Bottom of the lowest band, from local energies, in a tetragonal lattice with space group P4/nmm

A particle in the infinite continuum has H = −∇² + V, where

V = −2 C₁ + 1.5 C₂
C₁ = sin x sin z + sin y sin z
C₂ = cos 2x cos z + cos 2y cos z

The coordinates are the phases bᵢ·r of the cell's reciprocal basis, so ∇² = ∂x² + ∂y² + 1.5∂z², with energies in units of ħ²b₁²/2m. Reciprocal vectors G = (h, j, l) have integer entries, and |G|² = h² + j² + 1.5l². Bound the least energy E₀, which is measured from V's mean.

Bounds are rounded outwards (lower ones down, upper ones up). Percentages come from the printed numbers.

Term by term V ≥ −(2×2 + 1.5×2) = −7, and subdividing the cell proves V ≥ v = −5.01. To improve on E₀ ≥ −5.01, write H = (∇ + ∇S)†·(∇ + ∇S) + ε, with S real and periodic. Here ε = V + ∇²S − |∇S|² is the local energy of exp(−S). The first term is nonnegative and annihilates exp(−S), so min ε ≤ E₀ ≤ max ε (Barta).

Build S from C₁ and C₂. Each symmetrized wave C below has −∇²C = tC, so its coefficient in ∇Cᵢ·∇Cⱼ is that in CᵢCⱼ times (tᵢ + tⱼ − t)/2.

wave | t | size at most
C₁ | 2.5 | 2
C₂ | 5.5 | 2
C₃ = sin x sin y | 2 | 1
C₄ = cos 2x + cos 2y | 4 | 2
C₅ = cos 2z | 6 | 1
C₆ = sin x sin 2z + sin y sin 2z | 7 | 2
C₇ = cos 2x cos 2y | 8 | 1
C₈ = sin x sin y cos 2z | 8 | 1
C₉ = cos 2x cos 2z + cos 2y cos 2z | 10 | 2
C₁₀ = cos 2x sin y sin 2z + sin x cos 2y sin 2z | 11 | 2
C₁₁ = cos 2x cos 2y cos 2z | 14 | 1
C₁₂ = sin 3x sin 2z + sin 3y sin 2z | 15 | 2
C₁₃ = cos 4x + cos 4y | 16 | 2
C₁₄ = cos 4x cos 2z + cos 4y cos 2z | 22 | 2

C₁² = 1/2 + C₃ − (1/4) C₄ − (1/2) C₅ − C₈ + (1/4) C₉, so |∇C₁|² = 5/4 + (3/2) C₃ − (1/8) C₄ + (1/4) C₅ + (3/2) C₈ − (5/8) C₉
C₁C₂ = −(1/4) C₆ + (1/2) C₁₀ + (1/4) C₁₂, so ∇C₁·∇C₂ = −(1/8) C₆ − (3/4) C₁₀ − (7/8) C₁₂
C₂² = 1/2 + (1/2) C₅ + C₇ + C₁₁ + (1/4) C₁₃ + (1/4) C₁₄, so |∇C₂|² = 11/4 + (5/4) C₅ + (3/2) C₇ − (3/2) C₁₁ − (5/8) C₁₃ − (11/8) C₁₄

For S = s₁C₁ + s₂C₂, ε has mean −1.25 s₁² − 2.75 s₂², and its terms include C₁ times −2 − 2.5 s₁ and C₂ times 1.5 − 5.5 s₂.

The coefficients −0.8 and 3/11 would make ∇²S cancel V. Tuned for a term-by-term estimate, S = −0.26 C₁ + 0.27 C₂ gives
ε = −0.284975 − 1.35 C₁ + 0.015 C₂ − 0.1014 C₃ + 0.00845 C₄ − 0.108025 C₅ − 0.01755 C₆ − 0.10935 C₇ − 0.1014 C₈ + 0.04225 C₉ − 0.1053 C₁₀ + 0.10935 C₁₁ − 0.12285 C₁₂ + 0.0455625 C₁₃ + 0.1002375 C₁₄.
The waves add up to at most 4.144 in size, so E₀ ≥ −4.43.

Tuned for the true minimum, S = −0.45 C₁ + 0.2 C₂ gives
ε = −0.363125 − 0.875 C₁ + 0.4 C₂ − 0.30375 C₃ + 0.0253125 C₄ − 0.100625 C₅ − 0.0225 C₆ − 0.06 C₇ − 0.30375 C₈ + 0.1265625 C₉ − 0.135 C₁₀ + 0.06 C₁₁ − 0.1575 C₁₂ + 0.025 C₁₃ + 0.055 C₁₄.
At (π/2, π/2, 0), ε ≈ −2.02, and subdivision proves −2.11 ≤ ε ≤ 2.0 everywhere.

Since min ε is concave in S, it can be maximized numerically, and then proved by subdivision. The listed waves join S in order of their terms' sizes in the last ε above. The shortfall is measured from the upper end of −1.0613 ≤ E₀ ≤ −1.0612, which Ritz's method and a Schur complement give in 673 fully symmetric functions (the ground state is positive, so it has that symmetry).

waves in S | rounded coefficients of C₁, C₂ | E₀ ≥ | relative shortfall | time
C₁ and C₂ | −0.45, 0.20 | −2.10 | 98% | 38 ms
+ C₃, C₁₂ | −0.47, 0.25 | −1.58 | 49% | 0.7 s
+ C₈, C₉, C₁₀ | −0.55, 0.25 | −1.47 | 39% | 1.9 s
+ C₄, C₅, C₆, C₇, C₁₁, C₁₃, C₁₄ | −0.57, 0.25 | −1.34 | 26% | 0.7 s
+ 14 more from the previous row's ε | −0.67, 0.23 | −1.143 | 7.7% | 1.1 s

The dual of the first row minimizes the energy over densities subject only to the uncertainty relation ⟨−∇²⟩ ≥ (25/16) ⟨C₁⟩²/⟨5/4 + (3/2) C₃ − (1/8) C₄ + (1/4) C₅ + (3/2) C₈ − (5/8) C₉⟩ and those for other mixtures of C₁ and C₂. These means are uncertified:

mean of | relaxed density | ground state
C₁ | 1.2 | 0.9
C₂ | −0.33 | −0.22
−∇² | 0.89 | 1.1

Second-order perturbation theory gives −2²×(1/2)/2.5 − 1.5²×(1/2)/5.5 ≈ −1.005, which is provably too high, by about 5.3% of |E₀|.